Saturation field of competing exchange on the bilayer dice lattice, J = (1, 0.5, −3)

Spins 1/2 sit on the infinite bilayer dice lattice. Its 2D cell has six sites (A1, A2, B1 to B4), and B2(1,0) is B2 shifted by (1,0) cells. Each cell's 15 bonds form three symmetry classes:
class 1, J₁ = 1: A1–B2, A1–B2(1,0), A1–B2(0,1), A1–B3, A1–B3(−1,0), A1–B3(0,−1), A2–B1, A2–B1(1,0), A2–B1(0,1), A2–B4, A2–B4(−1,0), A2–B4(0,−1) (in a layer, making separate nets)
class 2, J₂ = 0.5: B1–B2, B3–B4 (rungs, making dimers)
class 3, J₃ = −3: A1–A2 (rungs, making dimers)
H = Σ J Sᵢ·Sⱼ − h Σ Sᶻᵢ counts each bond once, with ħ = 1. Bound h*, the least h at which the fully polarized state is a ground state.

Bounds are rounded outwards (lower ones down, upper ones up), and a tiny safety margin can shift even round values. Gaps come from the printed bounds.

Let p₁, p₂, p₃ average the singlet projector Π = 1/4 − S·S by class, and n average ν = 1/2 − Sᶻ. A cell's energy exceeds the polarized state's by −12p₁ − p₂ + 3p₃ + 6hn. Since 0 ≤ Πᵢⱼ ≤ νᵢ + νⱼ, and the antiferromagnetic couplings sum to 6 at A1 and 3.5 at B1, h* ≤ 6.

Give a magnon, or one flipped spin, the amplitudes u = 2, 2, −1, −1, −1, −1 on A1, A2, B1, B2, B3, B4 in every cell. A bond's Π is then (Δu)²/2, and by class Σ(Δu)² is 12 × 3² = 108, 0 and 0. So h* ≥ 108/(2 × 12) = 9/2 = 4.5.

A search for compact bound states of two, three or four magnons found none that beats one magnon.

Spread the coefficients of −12p₁ − p₂ + 3p₃ + 6hn over a cluster to make an operator W, perhaps with added terms whose weights cancel over equivalent places. If W ≥ 0, then summing its symmetry copies shows that no state lies below the polarized one, so h* ≤ h. Here is one of 8 clusters tried with tuned weights, the best trade-off of bound and simplicity in its size range:
I, a square: A1, A2, B1, B2
The table has the best h at which a search by Newton's method certified each, to 0.001, with the number of free weights in brackets.
cluster | sites | equal weights | tuned weights | added pair terms | added three-site terms | gap relative to 4.500 | seconds
I | 4 | 4.501 | none free | none free | none free | 0.022% | <0.1

At h = 4.51, number the sites of I from 1 to 4 and share out these weights evenly:
Π, class 1, total −12: −12 over 1–4, 2–3
Π, class 2, total −1: −1 over 3–4
Π, class 3, total 3: 3 over 1–2
ν, A sites, total 9.02: 9.02 over 1, 2
ν, B sites, total 18.04: 18.04 over 3, 4
With 1 to 4 flipped spins, W's lowest levels are 0.012, 0.30, 13, 27. Interval Cholesky factorization proves W ≥ 0.011 outside the polarized state, where it vanishes, so h* ≤ 4.51. The table's 4.501 comes from a separate certificate at that h, with equal weights.

The best upper bound is the table's entry for I with equal weights, whose certificate isn't printed. So 4.500 ≤ h* ≤ 4.501. The two sides are only 0.001 apart.